Borromean windows of AAAAB and its parts, in Gaussian wells

Particles move in the three-dimensional continuum at zero total momentum, with H = Σkᵢpᵢ² + gΣxᵢⱼ v(rᵢⱼ), p = −i∇ and v(r) = −exp(−r²). Here k = ħ²/2m is 1 for A and 1/2 for B, and x is 1.3 for AA and 1 for AB. Like particles are bosons. For AAA, AAB, AAAA, AAAB and AAAAB, numbered as written, bound the critical g above which H has negative spectrum. Which can be bound while none of their parts is?

Bounds are rounded outwards (lower ones down, upper ones up), which can only narrow a proved window. The table's ratios come from the printed bounds, and are also rounded outwards.

Counting nodes at zero energy shows that p² + gv first binds at g₀ ∈ [2.684, 2.6841]. So a pair binds at g₀(kᵢ + kⱼ)/x, which is in [4.129, 4.130] for AA and [4.026, 4.027] for AB.
If the kinetic energy T is at least Σaᵢⱼpᵢⱼ², with each pᵢⱼ conjugate to rᵢⱼ, then H ≥ 0 for g ≤ g₀ min(a/x). The naive shares (kᵢ + kⱼ)/(number of bodies − 1) drop each pair's overall motion, and Hall and Post's (kᵢ + kⱼ)(mᵢ + mⱼ)/Σm do not. Better still, take a simplex with squared edges Dᵢⱼ, put (Dⱼₗ − Dᵢₗ)/2Dᵢⱼ of each spectator's pₗ into pᵢⱼ, match T whenever pᵢ = −pⱼ and the rest vanish, and tune D until a is nearly proportional to x. Shares and their equations are exact rationals, used unrounded, and decimals of a/x are rounded down. In the other direction, a trial state has negative energy above g = ⟨T⟩/⟨−Σxv⟩.

AAA. For AA, the naive a/x = 10/13 gives 2.064, and Hall and Post's 40/39 gives 2.752. A Gaussian with ⟨r²⟩ ≈ 3.00 has ⟨T⟩ ≤ 3.001 and ⟨Σxv⟩ ≤ −0.7505, so its energy is negative from g = 3.999.

AAB. For AA and AB, the naive a/x = (10/13, 3/4) gives 2.013, and Hall and Post's (10/13, 9/8) gives 2.064. Edges D₁₂ = 20 and D₁₃ = 17 give p₁₂ = (p₁ − p₂)/2 and p₁₃ = (p₁ − p₃)/2 − (3/34)p₂. Matching needs
a₁₂ + (200/289) a₁₃ = 2
(1/4) a₁₂ + (338/289) a₁₃ = 3/2
so T = (47/36) p₁₂² + (289/288) (p₁₃² + p₂₃²). Now a/x ≥ (1.004, 1.003), and nothing binds up to 2.692. A Gaussian with ⟨r²⟩ ≈ (3.29, 2.85) has ⟨T⟩ ≤ 2.477 and ⟨Σxv⟩ ≤ −0.6325, so its energy is negative from g = 3.917.

AAAA. For AA, the naive a/x = 20/39 gives 1.376, and Hall and Post's 10/13 gives 2.064. A Gaussian with ⟨r²⟩ ≈ 3.00 has ⟨T⟩ ≤ 4.501 and ⟨Σxv⟩ ≤ −1.501, so its energy is negative from g = 2.999.

AAAB. For AA and AB, the naive a/x = (20/39, 1/2) gives 1.342, and Hall and Post's (8/13, 9/10) gives 1.651. Edges D₁₂ = 13 and D₁₄ = 11 give p₁₂ = (p₁ − p₂)/2 and p₁₄ = (p₁ − p₄)/2 − (1/11)(p₂ + p₃). Matching needs
(3/2) a₁₂ + (169/242) a₁₄ = 2
(1/2) a₁₂ + (323/242) a₁₄ = 3/2
so T = (157/160) (p₁₂² + p₁₃² + p₂₃²) + (121/160) (p₁₄² + p₂₄² + p₃₄²). Now a/x ≥ (0.7548, 0.7562), and nothing binds up to 2.025. A Gaussian with ⟨r²⟩ ≈ (3.22, 2.78) has ⟨T⟩ ≤ 3.897 and ⟨Σxv⟩ ≤ −1.322, so its energy is negative from g = 2.948.

AAAAB. For AA and AB, the naive a/x = (5/13, 3/8) gives 1.006, and Hall and Post's (20/39, 3/4) gives 1.376. Edges D₁₂ = 26 and D₁₅ = 22 give p₁₂ = (p₁ − p₂)/2 and p₁₅ = (p₁ − p₅)/2 − (1/11)(p₂ + p₃ + p₄). Matching needs
2 a₁₂ + 0.6983 a₁₅ ≈ 2
(3/4) a₁₂ + 1.5021 a₁₅ ≈ 1.5
so T ≈ 0.7888 (p₁₂² + p₁₃² + p₁₄² + p₂₃² + p₂₄² + p₃₄²) + 0.6047 (p₁₅² + p₂₅² + p₃₅² + p₄₅²). Now a/x ≥ (0.6067, 0.6047), and nothing binds up to 1.623. A Gaussian with ⟨r²⟩ ≈ (3.17, 2.74) has ⟨T⟩ ≤ 5.347 and ⟨Σxv⟩ ≤ −2.261, so its energy is negative from g = 2.365.

Sums of correlated Gaussians (their number and time in brackets) give upper bounds. The last column is the critical g relative to the g at which one of the cluster's pairs first binds, so it is at most 1.
cluster | critical g ≥ | ≤, small basis | ≤, large basis | ratio
AAA | 2.752 | 3.281 (8, 0.3 s) | 3.279 (32, 2.9 s) | [0.666, 0.795]
AAB | 2.692 | 3.225 (8, 0.2 s) | 3.211 (32, 1.4 s) | [0.668, 0.798]
AAAA | 2.064 | 2.609 (6, 0.8 s) | 2.606 (28, 19 s) | [0.499, 0.632]
AAAB | 2.025 | 2.574 (6, 0.2 s) | 2.560 (28, 5.1 s) | [0.502, 0.636]
AAAAB | 1.623 | 2.120 (6, 1.6 s) | 2.113 (28, 42 s) | [0.403, 0.525]
AAA is bound with no bound part for 3.279 < g ≤ 4.129. AAB is bound with no bound part for 3.211 < g ≤ 4.026. AAAA is bound with no bound part for 2.606 < g ≤ 2.752. AAAB is bound with no bound part for 2.560 < g ≤ 2.692. AAAAB has negative spectrum before any pair does, but AAAB is only excluded up to 2.025, so which of them binds first is undecided.